First stop band for sound in a laminate of three layers

Longitudinal waves cross an infinite laminate of period 1, obeying −(p u′)′ = λ w u with λ = (2πν)². Its layers have thicknesses d = 0.2, 0.5 and 0.3, moduli p = 4, 10 and 2, and densities w = 2, 3 and 1. Bound the frequencies ν₁ and ν₂ at the edges of the first gap.

Bounds are rounded outwards (lower ones down, upper ones up). Percentages come from the printed numbers, and those after “at least” are rounded down.

The edges are the two lowest antiperiodic eigenvalues λⱼ = 1/xⱼ, and by Hadamard's theorem the period's transfer matrix has (2 + tr T)/4 = Π(1 − λxⱼ). A layer with r = d/p, m = wd and φ² = λrm multiplies (u, pu′) by [[cos φ, r sin φ/φ], [−λm sin φ/φ, cos φ]]. The running product T is a power series with exact rational coefficients, shown here cut short and rounded:

through layer | r | m | T₁₁ | T₁₂ | T₂₁ | T₂₂
1 | 0.05 | 0.4 | 1 − 0.01λ + 1.6667×10⁻⁵λ² | 0.05 − 0.00016667λ | −0.4λ + 0.0013333λ² | 1 − 0.01λ + 1.6667×10⁻⁵λ²
2 | 0.05 | 1.5 | 1 − 0.0675λ + 0.00094271λ² | 0.1 − 0.0031667λ | −1.9λ + 0.050083λ² | 1 − 0.1225λ + 0.0018135λ²
3 | 0.15 | 0.3 | 1 − 0.375λ + 0.012196λ² | 0.25 − 0.024917λ | −2.2λ + 0.11533λ² | 1 − 0.175λ + 0.0058292λ²

The full, unrounded product has
(2 + tr T)/4 ≈ 1 − 0.1375 λ + 0.0045062500 λ² − 5.8849306×10⁻⁵ λ³ + 4.1292175×10⁻⁷ λ⁴ − 1.8049997×10⁻⁹ λ⁵ + …

The xⱼ are the Green's operator's eigenvalues, all positive, and Newton's identities give its traces sₙ = Σ xⱼⁿ:
s₁ = Σr Σm/4 = 0.25×2.2/4 = 0.1375
s₂ ≈ 0.1375 s₁ − 0.0045062500 × 2 ≈ 0.0098937500
s₃ ≈ 0.1375 s₂ − 0.0045062500 s₁ + 5.8849306×10⁻⁵ × 3 ≈ 0.00091732917
s₄ ≈ 0.1375 s₃ − 0.0045062500 s₂ + 5.8849306×10⁻⁵ s₁ − 4.1292175×10⁻⁷ × 4 ≈ 8.7989143×10⁻⁵
s₅ ≈ 0.1375 s₄ − 0.0045062500 s₃ + 5.8849306×10⁻⁵ s₂ − 4.1292175×10⁻⁷ s₁ + 1.8049997×10⁻⁹ × 5 ≈ 8.4992812×10⁻⁶

Since x₁ ≤ s₁, ν₁ ≥ 0.429 (Lyapunov, Krein). The ratio sₙ/sₙ₋₁ bounds x₁ from below, being a weighted mean of the xⱼ. Likewise the roots of (s₃ − xs₂)(s₅ − xs₄) = (s₄ − xs₃)² are Ritz values, and bound x₁ and x₂ from below. From these s₂ to s₅, x² − 0.1161715x + 0.001877787 ≈ 0, so x₁ ≥ 0.096766 and x₂ ≥ 0.0194. Each leaves less of s₅ for the other: x₁⁵ + x₂⁵ ≤ s₅, with x₂ ≤ x₁, gives x₁ ≤ 0.096794 and x₂ ≤ 0.0273. The exact traces confirm all four. Without rounding, in terms of ν = 1/(2π√x), and ending at other traces, against a true gap of about 0.56573 (uncertified, from the roots of 2 + tr T):

last trace | ν₁ | ν₂ | share of the gap proved
1 | ≥ 0.429 | ≥ 0.606 | none
2 | [0.504, 0.594] | ≥ 0.607 | 2.30%
3 | [0.510, 0.523] | ≥ 0.716 | 34.1%
4 | [0.5114, 0.5128] | [0.828, 1.541] | 55.7%
5 | [0.511559, 0.511634] | [0.964, 1.143] | 80.0%
6 | [0.5115718, 0.5115754] | [1.041, 1.090] | 93.6%
7 | [0.5115725, 0.5115728] | [1.068, 1.080] | 98.4%
8 | [0.5115725, 0.5115726] | [1.0753, 1.0779] | 99.6%
9 | [0.5115725, 0.5115726] | [1.07686, 1.07743] | 99.9%

Nine traces take 14 ms and forbid 0.5115726 < ν < 1.07686, a band 71% as wide as its central frequency. By their upper bounds, the two edges supply at least 70% and 15% of s₁, and 98% and 1.1% of s₃. The travel time is Σ√(rm) ≈ 0.141 + 0.274 + 0.212, so Bragg's condition gives ν ≈ 0.797, inside the gap.